Valence bonds for a Heisenberg magnet on a graph of five sites and eight bonds

Site i has spin sᵢ and spin vector Sᵢ (ħ = 1). Enclose the lowest level E₀ of total spin 1/2, for
  (a) H = S₁·S₂ + S₁·S₃ + S₂·S₃ + S₂·S₄ + S₂·S₅ + S₃·S₄ + S₃·S₅ + S₄·S₅, with all spins 1/2
  (b) H = S₁·S₂ + S₁·S₃ + 2S₂·S₃ + S₂·S₄ + S₂·S₅ + S₃·S₄ + S₃·S₅ + S₄·S₅, with all spins 1/2
  (c) H = 5S₁·S₂ + 5S₁·S₃ + 5S₂·S₃ + S₂·S₄ + S₂·S₅ + S₃·S₄ + S₃·S₅ + S₄·S₅, with all spins 1/2
  (d) H = S₁·S₂ + S₁·S₃ + 2S₂·S₃ + S₂·S₄ + S₂·S₅ + S₃·S₄ + S₃·S₅ + 2S₄·S₅, with all spins 1/2

(a) Let (i j) be the singlet ↑ᵢ↓ⱼ − ↓ᵢ↑ⱼ, and let the unpaired spin point up. A basis is a = (1 2)(3 4), b = (2 3)(4 5), c = (1 2)(4 5), d = (1 4)(2 3), e = (2 5)(3 4). The operator Tᵢⱼ = ½ − 2Sᵢ·Sⱼ is 1 minus the swap, and crossed bonds reduce by (1 3)(2 4) = (1 2)(3 4) + (1 4)(2 3) and (1 3)↑₂ = (1 2)↑₃ + (2 3)↑₁. It turns a, b, c, d, e into
  T₁₂: 2a, −c, 2c, −a, −a
  T₁₃: a + d, b + c, b + c, a + d, −a − b − c − d
  T₂₃: −d, 2b, −b, 2d, −b
  T₂₄: a + d, b + e, −a − b − d − e, a + d, b + e
  T₂₅: −e, −e, a + b + c + d + e, a + b + c + d + e, 2e
  T₃₄: 2a, −e, −a, −a, 2e
  T₃₅: a + c, b + e, a + c, −a − b − c − e, b + e
  T₄₅: −c, 2b, 2c, −b, −b
Here H = 2 + K/2 with K = −T₁₂ − T₁₃ − T₂₃ − T₂₄ − T₂₅ − T₃₄ − T₃₅ − T₄₅, and
  Ka = −7a − d + e
  Kb = −7b
  Kc = −7c
  Kd = b − 5d
  Ke = 2a + b + c + d − 6e

The characteristic polynomial is x⁵ + 32x⁴ + 406x³ + 2552x² + 7945x + 9800 = (x + 5)²(x + 7)²(x + 8). The lowest root is −8. Hence E₀ = −2. The best single pairing, (2 5)(3 4), has −3/2, so resonance supplies about 25% of E₀. An eigenvector is −2a − c − d + e.

(b) Here H = 9/4 + K/2 with K = −T₁₂ − T₁₃ − 2T₂₃ − T₂₄ − T₂₅ − T₃₄ − T₃₅ − T₄₅, and
  Ka = −7a + e
  Kb = −9b
  Kc = b − 7c
  Kd = b − 7d
  Ke = 2a + 2b + c + d − 6e

The characteristic polynomial is x⁵ + 36x⁴ + 514x³ + 3636x² + 12733x + 17640 = (x + 5)(x + 7)²(x + 8)(x + 9). The lowest root is −9. Hence E₀ = −9/4 = −2.25. The best single pairing, (2 3)(4 5), has −9/4, and is exact.

(c) Here H = 5 + K/2 with K = −5T₁₂ − 5T₁₃ − 5T₂₃ − T₂₄ − T₂₅ − T₃₄ − T₃₅ − T₄₅, and
  Ka = −19a − d + e
  Kb = −19b
  Kc = −19c
  Kd = b − 17d
  Ke = 10a + 9b + 5c + 5d − 6e

The characteristic polynomial is x⁵ + 80x⁴ + 2486x³ + 37032x² + 258153x + 638248 = (x + 17)(x + 19)²(x² + 25x + 104). The lowest root is −25/2 − √209/2 ≈ −19.7284. Hence E₀ = −5/4 − √209/4 ≈ −4.8642. The best single pairing, (1 3)(2 4), has −9/2, so resonance supplies about 7.5% of E₀.

(d) Here H = 5/2 + K/2 with K = −T₁₂ − T₁₃ − 2T₂₃ − T₂₄ − T₂₅ − T₃₄ − T₃₅ − 2T₄₅, and
  Ka = −7a + c + e
  Kb = −11b
  Kc = b − 9c
  Kd = 2b − 7d
  Ke = 2a + 3b + c + d − 6e

The characteristic polynomial is x⁵ + 40x⁴ + 630x³ + 4880x² + 18569x + 27720 = (x + 5)(x + 7)(x + 8)(x + 9)(x + 11). The lowest root is −11. Hence E₀ = −3. The best single pairing, (2 3)(4 5), has −3, and is exact.